Lowest level of a quantum-well structure with 250 meV barriers

In this cross-section the outer rectangles reach to infinity. The inner columns are 3, 4 and 6 nm wide, and the inner rows, from the top, 8 and 6 nm high.

  1   [2]  [3]   4    5
  6   [7]  [8]  [9] [10]
 11   12  [13] [14]  15
 16   17   18   19   20

Brackets mark the well material, with V = 0 and effective mass m = 0.067. Elsewhere V = 250 meV and m = 0.092. Bound the lowest level E of −∇·c∇ + V in the plane, where c = (38.1/m) meV·nm², and its binding energy below the continuum of the quantum wells. Then bound the probabilities of some well-occupied rectangles.

Bounds, including those on the binding energy and probabilities, are rounded outwards (lower ones down, upper ones up). Gaps, binding energies and the probabilities' ranges come from the printed bounds.

In meV and nm, c = 568.7 in the well and 414.1 outside. Motion along any one column or row costs at least that line's one-dimensional lowest level ε.

line | well widths | ε ≥
column 1, 6, 11, 16 | no well | 250
column 2, 7, 12, 17 | unbounded | 0
column 3, 8, 13, 18 | unbounded | 0
column 4, 9, 14, 19 | 14 nm | 18.2
column 5, 10, 15, 20 | 8 nm | 41.9
row 1, 2, 3, 4, 5 | 7 nm | 50.1
row 6, 7, 8, 9, 10 | unbounded | 0
row 11, 12, 13, 14, 15 | 10 nm | 30.5
row 16, 17, 18, 19, 20 | no well | 250

The outermost lines put the continuum's edge between 41.9496 and 41.9497. With ε as the potential along the other axis, and the smaller c throughout, the adiabatic bound is E ≥ 21.1 by columns and 18.3 by rows. Hard walls around a 10×14 nm rectangle give E ≤ 568.7×37π²/2450 ≤ 84.8, too high to show binding.

Hersch's method gives each shared border its own number p, and adds p∫ψ² over that border to the energy on one side and −p∫ψ² on the other, which changes nothing in total. Each rectangle then separates into intervals with these Robin coefficients at their ends (c∂ψ/∂n + pψ = 0), and E is at least the lowest rectangle's level. The table gives each interval's two coefficients and its ground state, with rounded constants and coordinates measured within the rectangle, and adds up the exact levels, each rounded down.

rectangle | x ends: ground state | y ends: ground state | level ≥
1 | (open, −296): exp(0.715x) | (−42, open): exp(−0.101y) | 250 − 211.6 − 4.3 = 34.1
2 | (296, −48): sin(0.264x + 0.47) | (−64, open): exp(−0.113y) | 39.6 − 7.3 = 32.3
3 | (48, 178): cos(0.282x − 0.29) | (−86, open): exp(−0.151y) | 45.2 − 13.1 = 32.1
4 | (−178, 8): cosh(0.434(6−x) + 0.045) | (−240, open): exp(−0.580y) | 250 − 78.1 − 139.1 = 32.8
5 | (−8, open): exp(−0.0193x) | (−300, open): exp(−0.724y) | 250 − 0.2 − 217.4 = 32.4
6 | (open, −310): exp(0.749x) | (188, 42): sin(0.202y + 0.42) | 250 − 232.1 + 16.9 = 34.8
7 | (310, −98): sin(0.148x + 0.27) | (148, 64): cos(0.186y − 0.95) | 12.5 + 19.7 = 32.2
8 | (98, −8): cos(0.175x − 0.78) | (56, 86): cos(0.162y − 0.55) | 17.3 + 14.9 = 32.2
9 | (8, 62): cos(0.132x − 0.11) | (56, 240): sin(0.199(8−y) + 0.44) | 9.9 + 22.4 = 32.3
10 | (−62, open): exp(−0.109x) | (228, 300): sin(0.263(8−y) + 0.46) | −6.8 + 39.1 = 32.3
11 | (open, −232): exp(0.560x) | (126, −188): cosh(0.455y + 0.81) | 250 − 130.0 − 85.7 = 34.3
12 | (232, −260): cosh(0.629x + 1.4) | (162, −148): sinh(0.357y + 1.5) | 250 − 164.2 − 52.8 = 33.0
13 | (260, −34): sin(0.215x + 0.44) | (314, −56): sin(0.105y + 0.19) | 26.2 + 6.2 = 32.4
14 | (34, 194): sin(0.214(6−x) + 0.56) | (316, −56): sin(0.105y + 0.19) | 26.0 + 6.2 = 32.2
15 | (−194, open): exp(−0.468x) | (110, −228): cosh(0.551y + 0.53) | 250 − 90.9 − 125.8 = 33.3
16 | (open, −272): exp(0.657x) | (open, −126): exp(0.304y) | 250 − 178.7 − 38.4 = 32.9
17 | (272, −252): sinh(0.607x + 1.6) | (open, −162): exp(0.391y) | 250 − 152.8 − 63.4 = 33.8
18 | (252, −30): sin(0.226x + 0.36) | (open, −314): exp(0.758y) | 250 + 21.1 − 238.1 = 33.0
19 | (30, 278): sin(0.250(6−x) + 0.36) | (open, −316): exp(0.763y) | 250 + 25.7 − 241.2 = 34.5
20 | (−278, open): exp(−0.671x) | (open, −110): exp(0.266y) | 250 − 186.7 − 29.3 = 34.0

Hence E ≥ 32.1, set by rectangle 3. Subdividing tightens this. Each row below uses the optimal p on its grid for the lower bound, and Rayleigh–Ritz with piecewise biquadratic functions for the upper one. Those end in exponential tails.

parts per inner side | per open side | numbers p | lower | upper | gap/binding | time
1 | 1 | 31 | 32.41 | 37.37 | 61% | 7 ms
2 | 2 | 142 | 33.41 | 34.12 | 8.7% | 20 ms
4 | 4 | 604 | 33.70 | 33.84 | 1.7% | 40 ms
8 | 8 | 2488 | 33.790 | 33.826 | 0.44% | 0.2 s
16 | 17 | 10676 | 33.8152 | 33.8242 | 0.11% | 1.4 s

It binds by 8.1254 to 8.1345 meV (the table divides by the first), where the adiabatic bound allows 20.9 and the certificate 9.9.

Add a potential ±v where the ground state has probability P. As a trial state it gives E(±v) ≤ E ± vP, so with E ≤ 33.8242, Hersch's lower bounds on E(+v) and E(−v) confine P.

place | v | E(+v) ≥ | E(−v) ≥ | proved range of P | best trial state
9 | 2 | 34.4377 | 33.1251 | 30.6% to 35.0% | 32.8%
8 | 2 | 34.1901 | 33.3761 | 18.2% to 22.5% | 20.4%
10 | 2 | 34.0730 | 33.4659 | 12.4% to 18.0% | 15.1%
14 | 5 | 34.3357 | 33.1892 | 10.2% to 12.7% | 11.4%
the barrier | 5 | 33.9618 | 33.6143 | 2.7% to 4.2% | 3.5%